A particle in a polyiamond of 22 triangles

·· ·· ·· ·· ▲A ·· ·· ·· ··
·· ·· ▼B ▲C ▼D ▲E ▼F ▲G ··
▲H ▼I ▲J ▼K ▲L ▼M ▲N ▼O ▲P
·· ▲Q ▼R ▲S ▼T ▲U ▼V ·· ··

These equilateral triangles of side 1 are joined along their common edges. Bound the lowest eigenvalue λ₁ of the continuum −∇² with hard walls. Which corners limit the accuracy?

Bounds are rounded outwards (lower ones down, upper ones up), and the tabulated levels μ are rounded down. Gaps come from the printed bounds.

The area is 11√3/2, so Faber–Krahn gives λ₁ ≥ 1.907. Along the three lattice directions, chord lengths ℓ are at most (5, 4, 3) in K; (5, 3, 3) in L, M and N; (4, 3, 3) in C and D. Each chord costs at least π²/ℓ², |∇ψ|² is 2/3 of the three squared derivatives' sum, and no triangle, listed or not, has a smaller Σ1/ℓ² than the first, so λ₁ ≥ (2π²/3)(1/25 + 1/16 + 1/9) ≥ 1.405.

Crouzeix–Raviart functions are linear on each triangle and match only at edge midpoints. Their lowest level μ obeys μu = 16u − 4s, where s sums u over the other edges of an edge's two triangles. By Collatz–Wielandt, the largest s/u for any positive u on the 25 inner edges bounds μ from below:

edge | u | s | s/u ≤
AD | 39 | 66 + 69 = 135 | 3.462
BC | 42 | 66 + 80 = 146 | 3.477
CD | 66 | 39 + 42 + 80 + 69 = 230 | 3.485
CK | 80 | 42 + 66 + 76 + 95 = 279 | 3.488
DE | 69 | 39 + 66 + 51 + 85 = 241 | 3.493
EF | 51 | 69 + 85 + 23 = 177 | 3.471
EM | 85 | 69 + 51 + 97 + 79 = 296 | 3.483
FG | 23 | 51 + 28 = 79 | 3.435
GO | 28 | 23 + 50 + 23 = 96 | 3.429
HI | 12 | 40 | 3.334
IJ | 40 | 12 + 76 + 50 = 138 | 3.450
JK | 76 | 80 + 40 + 50 + 95 = 265 | 3.487
JR | 50 | 40 + 76 + 24 + 34 = 174 | 3.480
KL | 95 | 80 + 76 + 97 + 80 = 333 | 3.506
LM | 97 | 85 + 95 + 80 + 79 = 339 | 3.495
LT | 80 | 95 + 97 + 45 + 43 = 280 | 3.500
MN | 79 | 85 + 97 + 50 + 44 = 276 | 3.494
NO | 50 | 28 + 79 + 44 + 23 = 174 | 3.480
NV | 44 | 79 + 50 + 25 = 154 | 3.500
OP | 23 | 28 + 50 = 78 | 3.392
QR | 24 | 50 + 34 = 84 | 3.500
RS | 34 | 50 + 24 + 45 = 119 | 3.500
ST | 45 | 80 + 34 + 43 = 157 | 3.489
TU | 43 | 80 + 45 + 25 = 150 | 3.489
UV | 25 | 44 + 43 = 87 | 3.480

So μ ≥ 16 − 4×333/95 = 188/95, from KL. Liu's bound 1/λ₁ ≤ 1/μ + (0.1893h)² allows for what such functions miss on triangles of side h. With h = 1 it gives λ₁ ≥ 1.847. From above, take a continuous piecewise linear ψ with these values on the lattice with h = 1/2, where dots lie on the wall:

                     ·
                   ·   ·
         ·   ·   ·   4   ·   ·   ·
           ·   4   9  11   9   5   ·
     ·   ·   ·  11  16  16  12   6   ·
   ·   1   3  10  17  19  16   9   3   ·
 ·   ·   ·   7  13  16  15   9   ·   ·   ·
       ·   3   6   9   9   7   ·
     ·   ·   ·   ·   ·   ·   ·

With Σψ² = 3295 and Σψψ′ = 8349 over neighbouring pairs, λ₁ ≤ 32(9885 − 8349)/(9885 + 8349) ≤ 2.696. On finer meshes, the same two methods give:

h | edges | μ | lower | upper | gap/upper | time
1/2 | 116 | 2.312 | 2.265 | 2.688 | 16% | 8 ms
1/4 | 496 | 2.407 | 2.394 | 2.539 | 5.7% | 20 ms
1/8 | 2048 | 2.4428 | 2.439 | 2.491 | 2.1% | 40 ms
1/16 | 8320 | 2.456 | 2.455 | 2.475 | 0.81% | 0.4 s (also bounding λ₂ to λ₅)

The finest mesh also proves λ₂ ≥ ρ = 5.31. For a normalized trial state u of energy Λ < ρ and a field σ with div σ = −Λu, let η² = ∫|σ − ∇u|². Lehmann–Goerisch gives 1/λ₁ ≤ 1/Λ + ρη²/(Λ²(ρ − Λ)).

degree | triangles | η² | lower | upper Λ | gap/upper | time
2 | 88 | 0.0334 | 2.427 | 2.489 | 2.5% | 10 ms
4 | 88 | 0.0081 | 2.454 | 2.470 | 0.65% | 20 ms
2 | 188, graded | 0.0052 | 2.4598 | 2.4695 | 0.39% | 10 ms
4 | 288, graded | 3.9×10⁻⁵ | 2.464814 | 2.4648872 | 0.0030% | 30 ms

At a corner of angle θ, ψ grows as r to the power 180°/θ. With degree 4 and no grading, the small triangles that touch singular corners hold these shares of η²:

corner shared by | angle | exponent | share
BCIJK | 300° | 3/5 | 63.1%
HIJQR | 300° | 3/5 | 15.8%
ADEF | 240° | 3/4 | 8.7%
NOPV | 240° | 3/4 | 6.4%
ABCD | 240° | 3/4 | 5.5%
the other three together | – | – | 0.2%

The rest of the mesh holds 0.3%.